Confining the equilibrium size of ¹Σ⁺ in two electrons on three charges 2/3 (line with spacings R and 3R/2)

Two electrons move in the continuum around fixed point charges: X(1), X(2) and X(3) lie on a line in that order, with spacings R and 3R/2. In atomic units Ĥ = h₁ + h₂ + 1/r₁₂ + C/R, with h = −∇²/2 − (2/3)/r_X(1) − (2/3)/r_X(2) − (2/3)/r_X(3). Here C/R is the centres' exact repulsion, so C is (4/9)/1 + (4/9)/1.5 + (4/9)/2.5 ≈ 0.919. The point group is C∞v, of whose rotations about the z axis only multiples of 45° are used to sort the states. E(R) is the lowest level in ¹Σ⁺ (totally symmetric). Where is its minimum, with the shape held fixed?

Bounds are rounded outwards (lower ones down, upper ones up), C is rounded down in the bound for small R, and each chord's constant term comes from its rounded slope. Gaps and percentages come from the printed numbers, and the gaps are rounded up.

At each size, h is replaced by certified lower bounds on its levels, and 1/r₁₂ by the smaller (Q r₁₂ Q)⁻¹ on a set Q of orbital pairs. That is Bazley's lower bound on E, and it also gives a ρ below the next level. A normalized ψ of K correlated Gaussians gives the upper bound λ, with residual r = (Ĥ − λ)ψ. For a shift c that makes Ĥ + c positive, (Ĥ − E)(Ĥ − ρ)/(Ĥ + c) ≥ 0. This weighted form of Temple's inequality puts E within the gap μ(ρ + c)/(ρ − λ) of λ, for a certified μ ≥ ⟨r|(Ĥ + c)⁻¹|r⟩, rounded up far enough to cover the rounding of λ. An uncertified scan with a small basis locates the well and guides the choice of sizes. At R = 1.31, where ρ = −0.434 and c = 2.229:

K | λ | weighted gap
8 | −0.703 | 0.0195·1.795/0.269 ≤ 0.131
16 | −0.7096 | 0.00483·1.795/0.2756 ≤ 0.0315
32 | −0.71130 | 0.000983·1.795/0.27730 ≤ 0.00637
64 | −0.711628 | 0.000125·1.795/0.277628 ≤ 0.000809
128 | −0.7116691 | 1.04×10⁻⁵·1.795/0.2776691 ≤ 0.0000673
256 | −0.71167235 | 1.03×10⁻⁶·1.795/0.27767235 ≤ 0.00000666

The well's lowest upper bound is U = −0.71167235, at R = 1.31. Other sizes, each with its own c, can do with fewer Gaussians where they lie well above that:

R | Bazley | ρ | K | λ | weighted gap | best lower bound L | seconds
0.6 | −0.4748 | 0.003 | 8 | −0.445 | 0.0155·3.173/0.448 ≤ 0.110 | −0.4748 | 5.1
1.02 | −0.7073 | −0.349 | 64 | −0.692104 | 9.80×10⁻⁵·2.331/0.343104 ≤ 0.000666 | −0.692770 | 8.4
1.22 | −0.7234 | −0.413 | 128 | −0.7102315 | 1.05×10⁻⁵·1.865/0.2972315 ≤ 0.0000659 | −0.7102974 | 13
1.285 | −0.7241 | −0.429 | 256 | −0.71156423 | 1.13×10⁻⁶·1.807/0.28256423 ≤ 0.00000723 | −0.71157146 | 37
1.302 | −0.7243 | −0.433 | 256 | −0.71165969 | 1.09×10⁻⁶·1.792/0.27865969 ≤ 0.00000701 | −0.71166670 | 36
1.31 | −0.7238 | −0.434 | 256 | −0.71167235 | 1.03×10⁻⁶·1.795/0.27767235 ≤ 0.00000666 | −0.71167901 | 37
1.32 | −0.7240 | −0.437 | 256 | −0.71166028 | 1.14×10⁻⁶·1.778/0.27466028 ≤ 0.00000738 | −0.71166766 | 34
1.337 | −0.7237 | −0.441 | 256 | −0.71157193 | 1.17×10⁻⁶·1.763/0.27057193 ≤ 0.00000763 | −0.71157956 | 29
1.4 | −0.7220 | −0.452 | 128 | −0.7105729 | 1.16×10⁻⁵·1.722/0.2585729 ≤ 0.0000773 | −0.7106502 | 14
1.63 | −0.7105 | −0.485 | 64 | −0.70068 | 0.000149·1.582/0.21568 ≤ 0.00110 | −0.70178 | 7.8
2.5 | −0.6441 | −0.526 | 16 | −0.6368 | 0.00673·1.257/0.1108 ≤ 0.0764 | −0.6441 | 5.1
5.5 | −0.5240 | −0.481 | 8 | −0.5168 | 0.0120·1.122/0.0358 ≤ 0.3761 | −0.5240 | 4.0
12 | −0.4833 | −0.479 | 8 | −0.470 | no bound | −0.4833 | 10

Scaling lengths by R turns R²Ĥ into a kinetic energy plus R times a fixed potential, so R²E is concave and lies above its chords. Between sizes a and b, R²(E − U) is therefore at least its own chord less |U|(R − a)(b − R). Give each size with L > U the reach w = R√((L − U)/|U|), rounded down. By Cauchy–Schwarz, E stays above U between two sizes whose reaches add up to more than the step between them:

R | L − U | w | w + next w, against the step
0.6 | 0.23687235 | 0.346 | 0.512 > 0.42
1.02 | 0.01890235 | 0.166 | 0.2196 > 0.2
1.22 | 0.00137495 | 0.0536 | 0.0688 > 0.065
1.285 | 0.00010089 | 0.0152 | 0.01886 > 0.017
1.302 | 0.00000565 | 0.00366 | —
1.31 | −0.00000666 | no reach | —
1.32 | 0.00000469 | 0.00338 | 0.01858 > 0.017
1.337 | 0.00009279 | 0.0152 | 0.0682 > 0.063
1.4 | 0.00102215 | 0.053 | 0.245 > 0.23
1.63 | 0.00989235 | 0.192 | 0.962 > 0.87
2.5 | 0.06757235 | 0.77 | 3.59 > 3
5.5 | 0.18767235 | 2.82 | 9.61 > 6.5
12 | 0.22837235 | 6.79 | —

For small R, uniting the centres and dropping the electrons' repulsion (1s², charge 2) gives E ≥ −4 + 0.9185/R, which is at least 0.59 up to R = 0.2. Its reach there is 0.27, and 0.616 > 0.4 joins it to R = 0.6. For large R, the lowest level of h is above −0.3159 at R = 12 and never falls on stretching (Lieb and Simon), so from there on E ≥ −0.6318 > U. Over all R, then, E is lowest between R = 1.302 and 1.32 (±0.69%). The chords there, rounded down to R²E ≥ 1.21727108 − 1.86151407R and 1.22804466 − 1.86973818R, keep E above −0.7116810 and −0.7116844, so that minimum is in [−0.7116844, −0.71167235]. The minimum is between 0.26722790 and 0.2672400 below separated centres with one 1s electron on a charge 2/3 and one 1s electron on another charge 2/3 (−2/9 − 2/9 = −4/9), a depth known to ±0.0023%. Other ways of breaking up, or of changing shape, may lie lower. Bazley's bounds alone first exceed U at R = 1.02 and 1.63, going outwards.